Three protons and three neutrons in the 0d5/2 shell with an attraction in J = 4 pairs alone: bounds on the lowest T = 0 level

Three protons and three neutrons occupy one j = 5/2 orbit, a finite basis of 12 states. In MeV,
H = −n₄,
where n_J counts the pairs of angular momentum J = 0, …, 5 (isospin 1 for even J, 0 for odd). The lowest level thus has as many J = 4 pairs as its quantum numbers permit. Bound E, the lowest of the 19 levels with isospin T = 0 and any total spin I.

Bounds are rounded outwards (lower ones down, upper ones up). Gaps and percentages come from the printed numbers.

⟨H⟩ depends only on the mean n_J ≥ 0, so minimizing it under any conditions that every state obeys bounds E from below. There are 6·5/2 = 15 pairs, so E ≥ 15·(−1) = −15. Written as a sum over pairs, T² fixes Y = n₀ + n₂ + n₄ at T(T + 1)/2 + 3·6·4/8 = 9. These sum rules give −9.00, at n₁ = 6 and n₄ = 9.

The square of the rank-k multipole operator (k = 1, …, 5) can't be negative. Recoupled into pairs, it is G_k = 6 + 2 Σ R_k(J) n_J ≥ 0, with R_k(J) = −6(−1)^J{5/2 5/2 J; 5/2 5/2 k} (a 6j symbol). The isovector one (k ≥ 1) is G′_k = 18 + 2 (Σ_(J even) − 3 Σ_(J odd)) R_k(J) n_J ≥ 0. The SO(5) quasi-spin Casimir gives n₀ = [(6 − v)(12 − v)/4 + t(t + 1)]/6 at seniority v and reduced isospin t. State counting allows (v, t) = (2, 0), (4, 1) and (6, 0), with n₀ = 5/3, 1 and 0, so n₀ ≤ 5/3.

Of these 11 inequalities the minimum violates four. Each step imposes the violated one that raises the bound most. Bounds come from the unrounded minima.
1. G₁ = 6 − (70 n₀ + 62 n₁ + 46 n₂ + 22 n₃ − 10 n₄ − 50 n₅)/35 is −72/35 there. Imposing G₁ ≥ 0 gains nothing, but moves the minimum to n₁ = 21/5, n₃ = 9/5 and n₄ = 9.
2. G₃ = 6 − (210 n₀ + 66 n₁ − 87 n₂ − 79 n₃ + 95 n₄ − 25 n₅)/105 is −24/7 there. Imposing G₃ ≥ 0 gains nothing, but moves the minimum to n₁ ≈ 1.72, n₃ ≈ 4.28 and n₄ = 9.
3. G₂ = 6 + (70 n₀ + 46 n₁ + 7 n₂ − 29 n₃ − 35 n₄ + 25 n₅)/35 is −4.29 there. Imposing G₂ ≥ 0 gives E ≥ −8.87, at n₂ ≈ 0.134, n₃ = 15/16, n₄ ≈ 8.87 and n₅ = 81/16.
Now all 11 hold, and G₁ is no longer tight. The linear program's multipliers give a certificate, in which no term after the first is negative in this sector. Using Σ n_J = 15,
H = −993/112 + (117/112) n₀ + (5/16) n₁ + (15/32) G₃ + (5/32) G₂ − (11/56) (Y − 9) ≥ −993/112.
Leaving out one group at a time, the linear program falls to −9.00 without the even-rank G_k and to −9.00 without the odd-rank G_k, and can spare seniority or the G′_k.

Trial states in this sector bound E from above. The best T = 0 vector in 48 determinants (50 ms), with n_J ≈ 0, 0.94, 1.93, 1.70, 7.07, 3.36, gives E ≤ −7.0714. The best vector's excess of 1.7986 MeV over −8.87 comes from the certificate's terms (multiplier times value in the unrounded state), led by (15/32)·2.69 for G₃ (70%), (5/16)·0.943 for n₁ (16%) and (5/32)·1.54 for G₂ (13%). The other 1% is rounding.

For O of the form a†a†a† (T1) or a†a†a (T2), the three-body terms of O†O + OO† ≥ 0 cancel, which leaves 25 matrix conditions on the n_J, of size ≤ 6. Step 3 violates 13, above all T2 at rank 1/2 and isospin 1/2. That one implies −131 n₀ − 39 n₁ + 192 n₂ + 120 n₃ − 91 n₄ + 45 n₅ ≥ 0, where step 3 has −441, and this cut alone gives −7.58. With all 25, a minimum (uncertified) has n_J ≈ 0.00, 1.33, 1.93, 1.85, 7.07, 2.82.
conditions | E ≥ | gap | time
sum rules | −9.00 | 115% | <1 ms
linear program | −8.87 | 108% | 2 ms
+ T1 | −7.0715 | 0.0060% | 20 ms
+ T2 | −7.0715 | 0.0060% | 40 ms
Gaps to the upper bound are shares of the 1.6714 MeV of binding below −5.4000, the mean energy of all T = 0 states. So −7.0715 ≤ E ≤ −7.0714 MeV, with the lower bound from the T1 row, whose own certificate isn't printed.

At fixed I, Σ J(J + 1) n_J is fixed too, and each spin gets its own two lower bounds and upper bound.
I | levels | linear program | + T1, T2 | E ≤
1 | 3 | −7.943 | −6.758 | −4.970
2 | 1 | −7.329 | −5.786 | −4.821
3 | 5 | −8.015 | −6.965 | −6.644
4 | 2 | −8.072 | −6.992 | −4.821
5 | 3 | −8.143 | −7.025 | −5.863
6 | 2 | −8.229 | −7.064 | −5.785
7 | 2 | −8.329 | −7.072 | −7.071
9 | 1 | −8.572 | −7.072 | −7.071
The lowest T = 0 level lies at or below −7.071. Run on all 8 possible spins, the linear program excludes none. Adding T1 and T2 leaves I = 7 or 9, the least bound among the rest being −7.064 at I = 6.